Five spin-polarized electrons on Haldane's sphere at 2l = 12 with gate-screened repulsion in the n = 1 level

N = 5 spin-polarized electrons share the 13 orbitals of one Landau level on a sphere, a finite shell with l = 6. That is the value 2l = 3 N − 3 of Laughlin's ν = 1/3 state. With n_m the number of pairs of angular momentum 2l − m (m odd), and Haldane's pseudopotentials V_m as coefficients,
H = 0.1889 n₁ + 0.1294 n₃ + 0.0615 n₅ + 0.0408 n₇ + 0.0322 n₉ + 0.0286 n₁₁.
These are the rounded values for 1/r − 1/√(r² + 4) (in units of e²/εℓ) in the n = 1 Landau level, with r the chord in magnetic lengths ℓ and radius √5. There is no neutralizing background. Bound the ground-state energy E.

Bounds are rounded outwards (lower ones down, upper ones up), and the certificate's constant down. Gaps come from the printed numbers.

The 6 numbers n_m ≥ 0 sum to 10. Spread evenly over the pair states they give 1.0879, the mean energy of all 1,287 states. The occupations 1100000011100 of the L_z orbitals give E ≤ 0.9234. An unrestricted determinant (70 ms) gives E ≤ 0.9095. The best vector in 73 occupation states (9 ms) gives E ≤ 0.8514. Gaps to the best upper bound are given as shares of the 0.2365 gained below that mean.

Minimizing ⟨H⟩ over mean n_m, under conditions that every state obeys, bounds E from below. The rank-k density multipole has the square G_k = 5 + 2 Σ R_k(m) n_m ≥ 0, where the 6j symbol in R_k(m) = 13(−1)^m{6 6 12−m; 6 6 k} makes it a polynomial in x = (12 − m)(13 − m)/84 − 1: R₁ = x, R₂ = (84 x² + x − 28)/55.
With G₁ alone, the minimum 0.7323 has n₁ = 35/38 and n₅ = 345/38, where R₁ ≈ 0.571, −0.333 and G₁ = 0. Dually, with rounded multipliers, every V_m ≥ 0.1084 + 0.1408 R₁, and Σ R_k n_m ≥ −2.5, so E ≥ 10·0.1084 − 2.5·0.1408 ≥ 0.7320.
With G₁ and G₂ alone, the minimum 0.7564 has n₁ ≈ 1.22, n₅ ≈ 8.36 and n₁₁ ≈ 0.419, where R₂ ≈ 0, −0.345, 0.929 and G₁ = G₂ = 0. Dually, again with rounded multipliers, every V_m ≥ 0.1166 + 0.1263 R₁ + 0.0379 R₂, so E ≥ 10·0.1166 − 2.5·0.1642 ≥ 0.7555.
With G₁, …, G₅ alone, the minimum 0.7725 has n₁ ≈ 1.13, n₃ ≈ 0.637, n₅ ≈ 6.78 and n₇ ≈ 1.45, where R₅ ≈ −0.370, 0.263, −0.377, 0.211 and G₁ = G₂ = G₅ = 0.
Each row gives the bound, and the multipole that its minimum violates most, both from unrounded n_m.
conditions | E ≥ | gap | worst multipole | time
G_k, k ≤ 1 | 0.7323 | 50% | G₅ = −2.5 | <1 ms
G_k, k ≤ 2 | 0.7564 | 40% | G₅ = −2.7 | <1 ms
G_k, k ≤ 3 | 0.7564 | 40% | G₅ = −2.7 | <1 ms
G_k, k ≤ 4 | 0.7564 | 40% | G₅ = −2.7 | <1 ms
G_k, k ≤ 5 | 0.7725 | 33% | all ≥ 0 | <1 ms
Onsager's choice, subtracting the potential's own multipole expansion, gives 0.1169 (gap 311%).

A rounded certificate for the full linear program subtracts
0.067 G₁ + 0.007 G₂ + 0.012 G₅
from H, leaving the constant −0.430000 and pair energies ≥ 0.120051. So E ≥ 10·0.120051 − 0.430000 ≥ 0.7705. The best trial state's excess of 0.0809 over that sits, by unrounded values, in G₅ (36%), G₂ (22%), n₉ (16%), G₁ (12%) and n₁₁ (11%), with the other 3% in smaller terms. The unrounded certificate, which isn't printed, proves the stronger 0.7725.

For cubic O, O†O + OO† has no three-body part, so it constrains the n_m too. Its positivity for O = a†a†a† (T1: 13 blocks up to 2×2, 30 ms) gives 0.7865 (gap 27%). Adding O = a†a†a (T2: 17 blocks up to 6×6, 60 ms) gives 0.8158 (gap 15%). In all, 0.8158 ≤ E ≤ 0.8514, with the lower bound from the run with T2, whose own certificate isn't printed.

The mean n_m at each optimum, and the structure factor from all the unrounded n_m (uncertified):
m | x | spread evenly | linear program | + T1, T2 | best trial
1 | 0.57 | 2.95 | 1.13 | 1.38 | 1.52
3 | 0.07 | 2.44 | 0.64 | 1.18 | 1.59
5 | −0.33 | 1.92 | 6.78 | 5.09 | 4.32
7 | −0.64 | 1.41 | 1.45 | 1.60 | 1.16
9 | −0.86 | 0.90 | 0 | 0.71 | 1.19
11 | −0.98 | 0.38 | 0 | 0.05 | 0.21
G_k/5 for k = 1, …, 12, linear program: 0, 0, 2.08, 0.79, 0, 1.17, 1.57, 0.81, 0.06, 0.05, 0.55, 0.92.
+ T1, T2: 0.00, 0.32, 1.66, 0.74, 0.37, 0.95, 1.33, 0.75, 0.27, 0.32, 0.49, 0.79.
Best trial: 0.03, 0.50, 1.33, 0.87, 0.49, 0.81, 1.28, 0.66, 0.30, 0.52, 0.54, 0.68.

Adding ⟨H⟩ ≤ 0.8514 and extremizing each quantity proves that every ground state has 0.48 ≤ ⟨n₁⟩ ≤ 2.44, 0.14 ≤ ⟨n₃⟩ ≤ 3.47, 5.75 ≤ ⟨G₃⟩ ≤ 8.42 and G₁ ≤ 0.624. As L(L + 1) = 42 G₁, its angular momentum is L ≤ 4, out of a possible 20.